Torsional levels of propargylarsine

Let φ be the C–C–As–(lone pair) dihedral angle of propargylarsine (SMILES C#CC[AsH2]). In cm⁻¹, on 2π-periodic functions,

H = −F d²/dφ² + V, F = 4.14, V = 365 + 37 cos φ + 4 cos 2φ + 329 cos 3φ − 3 cos 4φ.

V was fitted to MP2/def2-TZVP energies along a relaxed scan (rms error 3 cm⁻¹), and F to the inverse reduced moment of inertia; the rounded numbers define H. Let E₀ < E₁ < … be the levels whose states are even in φ. Bound the ground level E₀ and the spacings above it, and find what they prove about the shape of propargylarsine. All claims are about this model, not about experiment.

Bounds, including derived ones, the tabulated min U and any figure marked "at least", are rounded outwards (lower ones down, upper ones up). Percentages come from the printed numbers.

Between 0° and 180°, V peaks at 0° (732.0) and 120° (675.0). The well at 61° has V = 53.58 and V″ = 2926.6, so its harmonic quantum is √(2·4.14·2926.6) = 155.67 and its harmonic ground level 131.42. The well at 180° has V = 0.00 and V″ = 3030.0, so its harmonic quantum is √(2·4.14·3030.0) = 158.39 and its harmonic ground level 79.20.

For any S(φ), Barta's inequality with exp S gives E₀ ≥ min U, where U = V − 4.14(S″ + S′²). A cosine series S makes U a polynomial in cos φ, whose minimum is checked by Sturm's theorem.

S = −3 cos φ gives U ≈ 346.4 + 24.6 cos φ + 22.6 cos 2φ + 329.0 cos 3φ − 3.0 cos 4φ, with the minima 19.0 at 61° and 12.4 at 180°.

S = −2.8 cos φ + 1.43 cos 2φ gives a U with the minima 35.3 at 62° and 35.3 at 180°.

S = −3.2 cos φ + 1.36 cos 2φ − 1.07 cos 3φ gives a U with the minima 74.54 at 61° and 74.28 at 170°.

cosines in S | best min U found | distance to the upper bound 76.783330, relative to the zero-point energy 76.8 | time
1 | 12.4 | 84% | 70 ms
2 | 35.2 | 54% | 90 ms
3 | 74.2 | 3.4% | 100 ms
4 | 76.707 | 0.099% | 200 ms
6 | 76.7812 | 0.0028% | 400 ms
8 | 76.783305 | 3.3×10⁻⁵% | 600 ms

Excited levels need another argument. Keep cos mφ for m ≤ M. Within the omitted waves H ≥ 4.14m², and only the first 4 of them couple back, so a finite matrix bounds every level from below. That floor passes E₁ only from m ≈ √(129.0/4.14) = 5.6. The upper ends are Ritz values, and the results after this table use M = 24.

M | E₀ | E₁ | time
4 | [−10, 120] | [26, 171] | 6 ms
8 | [73.1, 79.4] | [122.7, 132.3] | 8 ms
12 | [76.757, 76.832] | [129.002, 129.032] | 10 ms
16 | [76.78325, 76.78360] | [129.01244, 129.01276] | 10 ms
20 | [76.783329, 76.783330] | [129.012521, 129.012523] | 20 ms
24 | [76.783329, 76.783330] | [129.012522, 129.012523] | 20 ms

In this table Barta's bound with 4 cosines is passed at M = 12. The lowest harmonic level, 79.20, is too high by at least 2.4.

With E₁ in [129.012522, 129.012523], the spacing E₁ − E₀ is 52.229 to 52.230. The same truncation works in the other sector, where the bounds are subtracted before rounding. Among sin mφ, the lowest level is 52.229 to 52.230 above E₀. E₀ is about 598.2 below the lowest peak, at 120°.

Which levels belong to the well at 61°? A Ritz vector's residual, over the certified distance to the neighbouring levels, bounds the error in any probability (Davis–Kahan), here by 3×10⁻⁵. The weights from 0° to 120°, with its symmetric images, are:

level | energy | weight
E₀ | [76.783329, 76.783330] | ≤ 0.001
E₁ | [129.012522, 129.012523] | ≥ 0.999

So E₁ is the first of these levels to lie mostly in that range, and it is below the well's rim, 675.0. That conformer of propargylarsine is 52.229 to 52.230 cm⁻¹ above the ground level. Against the well at 180°, the minima alone would say 53.58, and the harmonic levels 52.22.

Gaps and ratios use the printed bounds unless stated. Intermediate decimals and uncertified values are each rounded from full precision.